The Neumann gap of a polyomino of 15 squares

· · A B · C · ·
· D E F · G · ·
H I · J K L M N
· · · · O · · ·

With ∂ψ/∂n = 0 on the boundary of these 15 unit squares, the continuum −∇² has λ₁ = 0. Bound λ₂. Where is its eigenfunction steepest?

Bounds are rounded outwards (lower ones down, upper ones up). Widths come from the printed bounds.

Let m be the mean of ψ on a square. Over adjacent pairs, Σ(m − m′)² ≤ ∫|∇ψ|², and the variance within the squares is at most ∫|∇ψ|²/π². Adding the variances between and within them gives 1/λ₂ ≤ 1/a + 1/π², where a is the gap of the squares' graph Laplacian.

Dropping AE leaves a tree. Join every pair of squares by its path. By Cauchy–Schwarz, 15/a is at most the largest total length of the paths through one link.

link | smaller side | sizes | each side's summed distances to it | total length
FJ | ABDEFHI | 7, 8 | 13, 19 | 7×8 + 8×13 + 7×19 = 293
JK | CGKLMNO | 7, 8 | 12, 20 | 7×8 + 8×12 + 7×20 = 292
KL | CGLMN | 5, 10 | 6, 29 | 5×10 + 10×6 + 5×29 = 255
EF | DEHI | 4, 11 | 6, 30 | 4×11 + 11×6 + 4×30 = 230
DE | DHI | 3, 12 | 3, 41 | 3×12 + 12×3 + 3×41 = 195
DI | HI | 2, 13 | 1, 53 | 2×13 + 13×1 + 2×53 = 145
GL | CG | 2, 13 | 1, 42 | 2×13 + 13×1 + 2×42 = 123
LM | MN | 2, 13 | 1, 42 | 2×13 + 13×1 + 2×42 = 123
BF | AB | 2, 13 | 1, 37 | 2×13 + 13×1 + 2×37 = 113
HI | H | 1, 14 | 0, 66 | 14 + 66 = 80
CG | C | 1, 14 | 0, 55 | 14 + 55 = 69
MN | N | 1, 14 | 0, 55 | 14 + 55 = 69
AB | A | 1, 14 | 0, 50 | 14 + 50 = 64
KO | O | 1, 14 | 0, 39 | 14 + 39 = 53

So a ≥ 15/293 and λ₂ ≥ 0.0509. The full Laplacian has the diagonal (2, 2, 1, 2, 3, 3, 2, 1, 2, 2, 3, 3, 2, 1, 1). With 0.0765 taken off it, the pivots are 1.92, 1.40, 0.924, 1.92, 1.69, 1.10, 0.841, 0.924, −0.00029, 501, 2.92, 1.39, 1.20, 0.094, 0.0016. Only I's is negative, so a > 0.0765 and λ₂ ≥ 0.0759. From above, try a bilinear ψ with these corner values:

  ·   · −13 −13 −12  19  19   ·   ·
  · −18 −15 −11 −10  18  18   ·   ·
−22 −20 −17  −7  −1  13  17  21  22
−21 −21 −20  −1   4   9  17  21  22
  ·   ·   ·   ·   8   7   ·   ·   ·

Summed from A to O, ∫|∇ψ|² = (40 + 30 + 6 + 78 + 336 + 352 + 94 + 10 + 52 + 364 + 624 + 256 + 96 + 6 + 66)/6 = 1205/3, ∫ψ² = (6100 + 4776 + 12324 + 11064 + 5784 + 2062 + 9844 + 15880 + 13714 + 238 + 1698 + 7180 + 13044 + 16644 + 1788)/36 = 30535/9 and ∫ψ = −3/4. Without its mean, ψ gives λ₂ ≤ 0.119. On triangles of diameter h, Crouzeix–Raviart elements with Liu's correction, and conforming linear ones, give these lower and upper bounds:

h | edges | lower | upper | width/upper | time
1 | 105 | 0.087 | 0.123 | 29% | 10 ms
1/2 | 390 | 0.096 | 0.111 | 14% | 20 ms
1/4 | 1500 | 0.1003 | 0.1061 | 5.5% | 30 ms
1/8 | 5880 | 0.1020 | 0.1043 | 2.2% | 0.2 s (also bounding λ₃ to λ₆)

As the last mesh also gives λ₃ ≥ 0.392, the level is simple. An accurate trial state spends these percentages of its kinetic energy in each square, uncertified:

 ·  ·  1  1  · <1  ·  ·
 ·  4 11 17  ·  4  ·  ·
 1  2  · 18 24 11  3  1
 ·  ·  ·  ·  2  ·  ·  ·

F, J and K take 59% of it, on 20% of the area.